The saturation field of a spin-(½, 1, ½) Heisenberg strip with three sites and three squares per cell

Each cell n ∈ ℤ has spins aₙ, bₙ and cₙ of lengths ½, 1 and ½ (ħ = 1), and

H = H₀ − h Sᶻ_total, with H₀ = Σₙ [aₙ·bₙ − 0.25 aₙ·cₙ + bₙ·bₙ₊₁ + bₙ·cₙ₊₁ + cₙ·bₙ₊₁].

Bracket h_sat, the least h at which the polarized state is a ground state.

Bounds are rounded outwards (lower ones down, upper ones up), but values after ≈ are rounded to the nearest.

The polarized state has ⟨H₀⟩ = 3 × 1/2 − 0.25 × 1/4 + 1 = 2.4375 per cell. A magnon (one spin lowered by a step) of momentum k costs an eigenvalue of h + T, where the Hermitian matrix T has

T_aa = −0.875, T_bb = −3.5 + 2 cos k, T_cc = −1.875, T_ab = 0.5√2, T_ac = −0.125, T_bc = √2 (cos k).

With u = cos k, det(h + T) = h³ + 2uh² − 6.25h² − 2u²h − 5.5uh + 10.75h + 1.75u² + 3u − 4.75. This is h(h − 1)(h − 3.25) at k = 0 and h³ − 8.25h² + 14.25h − 6 at k = π. Over all k, the largest root in h occurs at k = π. Below it a magnon lowers the energy, so h_sat ≥ h₁ ≈ 6.062849.

For each spin let ν = s − Sᶻ and β = S⁺/√(2s). Then, summing the quadratic form over sites, H = const + β†(h + T)β + V, with

V = Σₙ [ν(aₙ)ν(bₙ) − 0.25 ν(aₙ)ν(cₙ) + ν(bₙ)ν(bₙ₊₁) + ν(bₙ)ν(cₙ₊₁) + ν(cₙ)ν(bₙ₊₁) + (h − 3.5) ν(bₙ)(ν(bₙ) − 1)/2].

Magnons attract through ν(aₙ)ν(cₙ), so h₁ might not suffice.

From above, H is the sum of the translates of

K = a₂·b₂ − (1/4) a₂·c₂ + b₁·b₂ + b₁·c₂ + c₁·b₂ − h[aᶻ₂ + (1/2) (bᶻ₁ + bᶻ₂ + cᶻ₁ + cᶻ₂)],

whose polarized state lies below all its states with 1, 2, 3 and 4 magnons beyond h ≈ 6.1443, 5.142, 4.064 and 2.753 respectively (no larger number needs more than the highest of these), so h_sat ≤ 6.145. Adding to K the best terms that cancel between translates gives 6.06285.

So 6.06284 ≤ h_sat ≤ 6.06285, which is within 0.00001 of h₁. The upper bound comes from K with the best terms added, by a separate certificate that is not printed.

With coupling g on aₙ·bₙ + bₙ·bₙ₊₁ + bₙ·cₙ₊₁ + cₙ·bₙ₊₁, the cluster a₁…a₃ confirms each h₁ as h_sat to 0.00001:

g | h₁ | reached at
0.25 | 1.5 | k = π
0.5 | 3.0201 | k = π
1.5 | 9.1063 | k = π
2 | 12.1499 | k = π
3 | 18.2373 | k = π